From DQG towards DQG+T1+T2, one inequality at a time: the ketenyl radical (HCCO), (9e, 7o)

The model geometry is linear, with these bond lengths in Å: C1–C2 1.27; C2–O 1.18; C1–H 1.07. H is the Coulomb Hamiltonian of 9 electrons in the 7 natural orbitals of a ²B₁ CASSCF/def2-SVP solution, with 6 inner orbitals (6 a₁) kept full. This finite model is defined by its integrals in double precision, and its lower bounds say nothing about the continuum.

Orbitals (C2v labels; main atomic weights):
1 (a₁): σ on O; O 2p 48%, O 2s 36%
2 (b₂): π(C1–C2, C2–O); O 2p 47%, C2 2p 40%
3 (b₂): mixed π; C1 2p 53%, O 2p 39%
4 (b₁): π(C2–O); O 2p 56%, C2 2p 38%
5 (b₁): mixed π; C1 2p 65%, O 2p 26%
6 (b₂): π*(C1–C2, C2–O); C2 2p 53%, C1 2p 32%
7 (b₁): π*(C1–C2, C2–O); C2 2p 51%, C1 2p 26%

The determinant Φ with occupations |2222100⟩ and unpaired spins up lies at −150.9476 hartree. E is H's lowest doublet eigenvalue, in millihartree (mEh) from there, and −E will be called the correlation energy. Starting from the DQG lower bound, how much does each short violated inequality of type T1 or T2 buy?

Energy bounds are rounded outwards (lower ones down, upper ones up). The gaps and percentages that follow come from the printed numbers.

⟨H⟩ is linear in the one- and two-electron density matrices (the moments), so its minimum under conditions that every state obeys is a lower bound, here certified in interval arithmetic. The minimizing moments are called the optimum. With annihilators a, occupations n = a†a and their total N, ⟨B†B⟩ ≥ 0 for any linear combination B of monomials aa (D), a†a† (Q) or a†a (G). For aaa (T1) or a†aa (T2), the three-electron terms cancel in ⟨B†B + BB†⟩ ≥ 0. With S_z = S = 1/2, the sum rules are ⟨X(N↑ − 5)⟩ = ⟨X(N↓ − 4)⟩ = ⟨XS₊⟩ = 0 for X = 1 or a†a.

Full CI (140 ²B₁ functions) gives a state Ψ with the leading weights |2222100⟩ 0.927, |2221101⟩ 0.011, |2202120⟩ 0.011, |2212011⟩ 0.0094, |2211210⟩ 0.0085, |2121111⟩ 0.0082 and occupations 1.998, 1.980, 1.953, 1.943, 1.005, 0.067, 0.054. Another doublet lies only about 4.7 mEh higher, so an optimum may resemble a mixture of states more than Ψ. Ψ proves E ≤ −89.906 and is numerically exact, so a lower bound's gap to that is its own slack. DQG gives E ≥ −103.57, a gap of 15% of the correlation energy, and DQG+T1+T2 gives E ≥ −90.406 (0.56%, in 4.8 s). Each step below finds a few monomials that expose a violation in the last optimum, imposes the condition on all their combinations (a small block of its matrix), and minimizes again. Progress is given as a share of the way from DQG to DQG+T1+T2. Moments are uncertified, and those of the DQG optimum include the occupations 1.998, 1.950, 1.575, 1.949, 1.376, 0.077, 0.076.

Step 1. The optimum violates T1 on orbitals 2 [π(C1–C2, C2–O)], 3 [mixed π] and 6 [π*(C1–C2, C2–O)]. For B = a₆↓a₃↓a₂↓ (braces are anticommutators), {B†, B} = n₂↓n₃↓n₆↓ + (1−n₂↓)(1−n₃↓)(1−n₆↓) = 1 − n₂↓ − n₃↓ − n₆↓ + n₂↓n₃↓ + n₂↓n₆↓ + n₃↓n₆↓ has the rounded mean 0.000 in Ψ, but −0.015 in that optimum. Then E ≥ −102.34, up by 1.23, and 9.3% of the way.

Step 2. The optimum violates T2 on orbitals 3 [mixed π], 4 [π(C2–O)], 5 [mixed π] and 6, 7 [π*(C1–C2, C2–O)]. Take B₁ = a†₃↑a₇↓a₄↓ and B₂ = a†₆↑a₇↓a₅↓.
rounded mean of | Ψ | after step 1
{B₁†, B₁} = (1−n₃↑)n₄↓n₇↓ + n₃↑(1−n₄↓)(1−n₇↓) = n₃↑ − n₃↑n₄↓ − n₃↑n₇↓ + n₄↓n₇↓ | 0.018 | 0.010
{B₂†, B₂} = n₅↓(1−n₆↑)n₇↓ + (1−n₅↓)n₆↑(1−n₇↓) | 0.021 | −0.002
{B₁†, B₂} = [n₇↓ + (1−n₇↓)]a†₄↓a†₆↑a₅↓a₃↑ = a†₄↓a†₆↑a₅↓a₃↑ | −0.012 | −0.009
The last column's −0.002 for B₂ is already impossible, and the cross term makes it worse. For B = B₁ + B₂, ⟨B†B + BB†⟩ = 0.010 − 0.002 − 2×0.009 = −0.010, against 0.015 in Ψ. Then E ≥ −102.22, up by 0.12, and 10% of the way.

Step 3. The optimum violates T1 on orbitals 2 [π(C1–C2, C2–O)], 3, 5 [mixed π] and 6, 7 [π*(C1–C2, C2–O)]. Take B₁ = a₇↓a₃↓a₂↓ and B₂ = a₆↓a₅↓a₂↓.
rounded mean of | Ψ | after step 2
{B₁†, B₁} = n₂↓n₃↓n₇↓ + (1−n₂↓)(1−n₃↓)(1−n₇↓) = 1 − n₂↓ − n₃↓ − n₇↓ + n₂↓n₃↓ + n₂↓n₇↓ + n₃↓n₇↓ | 0.014 | 0.021
{B₂†, B₂} = n₂↓n₅↓n₆↓ + (1−n₂↓)(1−n₅↓)(1−n₆↓) | 0.005 | 0.002
{B₁†, B₂} = [n₂↓ + (1−n₂↓)]a†₃↓a†₇↓a₆↓a₅↓ = a†₃↓a†₇↓a₆↓a₅↓ | −0.006 | −0.013
In the last column the cross term's size exceeds the Cauchy–Schwarz limit √(0.021×0.002) = 0.006. For B = B₁ + 2B₂, ⟨B†B + BB†⟩ = 0.021 + 4×0.002 − 4×0.013 = −0.023, against 0.010 in Ψ. Then E ≥ −102.15, up by 0.07, and 11% of the way.

Step 4. The optimum violates T1 on orbitals 2 [π(C1–C2, C2–O)], 3 [mixed π], 4 [π(C2–O)], 5 [mixed π] and 6, 7 [π*(C1–C2, C2–O)]. Take B₁ = a₇↓a₃↓a₂↓, B₂ = a₆↓a₅↓a₂↓ and B₃ = a₆↓a₄↓a₃↓.
rounded mean of | Ψ | after step 3
{B₁†, B₁} = n₂↓n₃↓n₇↓ + (1−n₂↓)(1−n₃↓)(1−n₇↓) = 1 − n₂↓ − n₃↓ − n₇↓ + n₂↓n₃↓ + n₂↓n₇↓ + n₃↓n₇↓ | 0.014 | 0.022
{B₂†, B₂} = n₂↓n₅↓n₆↓ + (1−n₂↓)(1−n₅↓)(1−n₆↓) | 0.005 | 0.006
{B₃†, B₃} = n₃↓n₄↓n₆↓ + (1−n₃↓)(1−n₄↓)(1−n₆↓) | 0.006 | 0.003
{B₁†, B₂} = [n₂↓ + (1−n₂↓)]a†₃↓a†₇↓a₆↓a₅↓ = a†₃↓a†₇↓a₆↓a₅↓ | −0.006 | −0.011
{B₁†, B₃} = −[n₃↓ + (1−n₃↓)]a†₂↓a†₇↓a₆↓a₄↓ = −a†₂↓a†₇↓a₆↓a₄↓ | 0.007 | 0.011
{B₂†, B₃} = [n₆↓ + (1−n₆↓)]a†₂↓a†₅↓a₄↓a₃↓ = a†₂↓a†₅↓a₄↓a₃↓ | −0.002 | 0.004
For B = B₁ + B₂ − B₃, the last column gives ⟨B†B + BB†⟩ = 0.022 + 0.006 + 0.003 − 2×0.011 − 2×0.011 − 2×0.004 = −0.021, against 0.003 in Ψ. Then E ≥ −101.63, up by 0.52, and 15% of the way.

Step 5. The optimum violates T1 on orbitals 4 [π(C2–O)], 5 [mixed π] and 7 [π*(C1–C2, C2–O)]. Take B₁ = a₇↓a₅↑a₄↓ and B₂ = a₇↑a₅↓a₄↓.
rounded mean of | Ψ | after step 4
{B₁†, B₁} = n₄↓n₅↑n₇↓ + (1−n₄↓)(1−n₅↑)(1−n₇↓) = 1 − n₄↓ − n₅↑ − n₇↓ + n₄↓n₅↑ + n₄↓n₇↓ + n₅↑n₇↓ | 0.009 | 0.008
{B₂†, B₂} = n₄↓n₅↓n₇↑ + (1−n₄↓)(1−n₅↓)(1−n₇↑) | 0.008 | 0.000
{B₁†, B₂} = [n₄↓ + (1−n₄↓)]a†₅↑a†₇↓a₇↑a₅↓ = a†₅↑a†₇↓a₇↑a₅↓ | −0.005 | −0.009
In the last column B₂ has a mean square of about zero, which by Cauchy–Schwarz leaves no room for such a cross term. For B = B₁ + B₂, ⟨B†B + BB†⟩ = 0.008 + 0.000 − 2×0.009 = −0.010, against 0.007 in Ψ. Then E ≥ −101.48, up by 0.15, and 16% of the way.

Step 6. The optimum violates T1 on orbitals 2 [π(C1–C2, C2–O)], 3 [mixed π] and 6 [π*(C1–C2, C2–O)]. Take B₁ = a₆↑a₃↓a₂↑ and B₂ = a₆↓a₃↑a₂↑.
rounded mean of | Ψ | after step 5
{B₁†, B₁} = n₂↑n₃↓n₆↑ + (1−n₂↑)(1−n₃↓)(1−n₆↑) = 1 − n₂↑ − n₃↓ − n₆↑ + n₂↑n₃↓ + n₂↑n₆↑ + n₃↓n₆↑ | 0.0110 | 0.0066
{B₂†, B₂} = n₂↑n₃↑n₆↓ + (1−n₂↑)(1−n₃↑)(1−n₆↓) | 0.0151 | 0.0063
{B₁†, B₂} = [n₂↑ + (1−n₂↑)]a†₃↓a†₆↑a₆↓a₃↑ = a†₃↓a†₆↑a₆↓a₃↑ | −0.0094 | −0.0099
In the last column the cross term's size exceeds the Cauchy–Schwarz limit √(0.0066×0.0063) = 0.0064. For B = B₁ + B₂, ⟨B†B + BB†⟩ = 0.0066 + 0.0063 − 2×0.0099 = −0.0069, against 0.0073 in Ψ. Then E ≥ −101.39, up by 0.09, and 17% of the way.

Step 7. The optimum violates T1 on orbitals 3 [mixed π], 4 [π(C2–O)], 5 [mixed π] and 6, 7 [π*(C1–C2, C2–O)]. Take B₁ = a₇↓a₆↓a₄↓ and B₂ = a₇↓a₅↓a₃↓.
rounded mean of | Ψ | after step 6
{B₁†, B₁} = n₄↓n₆↓n₇↓ + (1−n₄↓)(1−n₆↓)(1−n₇↓) = 1 − n₄↓ − n₆↓ − n₇↓ + n₄↓n₆↓ + n₄↓n₇↓ + n₆↓n₇↓ | 0.0176 | 0.0088
{B₂†, B₂} = n₃↓n₅↓n₇↓ + (1−n₃↓)(1−n₅↓)(1−n₇↓) | 0.0176 | 0.0050
{B₁†, B₂} = [n₇↓ + (1−n₇↓)]a†₄↓a†₆↓a₅↓a₃↓ = a†₄↓a†₆↓a₅↓a₃↓ | −0.0137 | −0.0098
In the last column the cross term's size exceeds the Cauchy–Schwarz limit √(0.0088×0.0050) = 0.0066. For B = B₁ + B₂, ⟨B†B + BB†⟩ = 0.0088 + 0.0050 − 2×0.0098 = −0.0058, against 0.0078 in Ψ. Then E ≥ −101.31, up by 0.08, and 17% of the way.

Step 8. The optimum violates T1 on orbitals 2 [π(C1–C2, C2–O)], 3 [mixed π] and 6 [π*(C1–C2, C2–O)]. Take B₁ = a₃↓a₃↑a₂↓, B₂ = a₆↓a₆↑a₃↓ and B₃ = a₆↓a₆↑a₂↓.
rounded mean of | Ψ | after step 7
{B₁†, B₁} = n₂↓n₃↑n₃↓ + (1−n₂↓)(1−n₃↑)(1−n₃↓) = 1 − n₂↓ − n₃↑ − n₃↓ + n₂↓n₃↑ + n₂↓n₃↓ + n₃↑n₃↓ | 0.9567 | 0.6500
{B₂†, B₂} = n₃↓n₆↑n₆↓ + (1−n₃↓)(1−n₆↑)(1−n₆↓) | 0.0050 | 0.2969
{B₃†, B₃} = n₂↓n₆↑n₆↓ + (1−n₂↓)(1−n₆↑)(1−n₆↓) | 0.0136 | 0.0134
{B₁†, B₂} = [n₃↓ + (1−n₃↓)]a†₂↓a†₃↑a₆↓a₆↑ = a†₂↓a†₃↑a₆↓a₆↑ | 0.0156 | 0.0185
{B₁†, B₃} = [n₂↓ + (1−n₂↓)]a†₃↑a†₃↓a₆↓a₆↑ = a†₃↑a†₃↓a₆↓a₆↑ | −0.1048 | −0.0896
{B₂†, B₃} = [n₆↑n₆↓ − (1−n₆↑)(1−n₆↓)]a†₃↓a₂↓ = −(1 − n₆↑ − n₆↓)a†₃↓a₂↓ | −0.0025 | 0.0355
For B = B₁ − B₂ + 6B₃, the last column gives ⟨B†B + BB†⟩ = 0.6500 + 0.2969 + 36×0.0134 − 2×0.0185 − 12×0.0896 − 12×0.0355 = −0.1089, against 0.1925 in Ψ. Then E ≥ −101.26, up by 0.05, and 18% of the way.

Some later steps, taken in the same way:
step | type | the block's lowest eigenvalue | E ≥ | of the way | gap over −E
10 | T1 | −0.0015 | −101.21 | 18% | 13%
15 | T1 | −0.0010 | −101.04 | 19% | 12%
20 | T1 | −0.00078 | −100.90 | 20% | 12%
30 | T2 | −0.0017 | −100.74 | 21% | 12%
40 | T1 | −0.00065 | −100.54 | 23% | 12%

At step 10, withdrawing the block of step 1, 2, 3, 4, 5, 6, 7 or 8 would cost under 0.01, under 0.01, under 0.01, 0.69, 0.06, 0.08, 0.07 or 0.06 mEh. After step 40, the whole matrices still have an eigenvalue of −0.0090 in T1 and −0.014 in T2.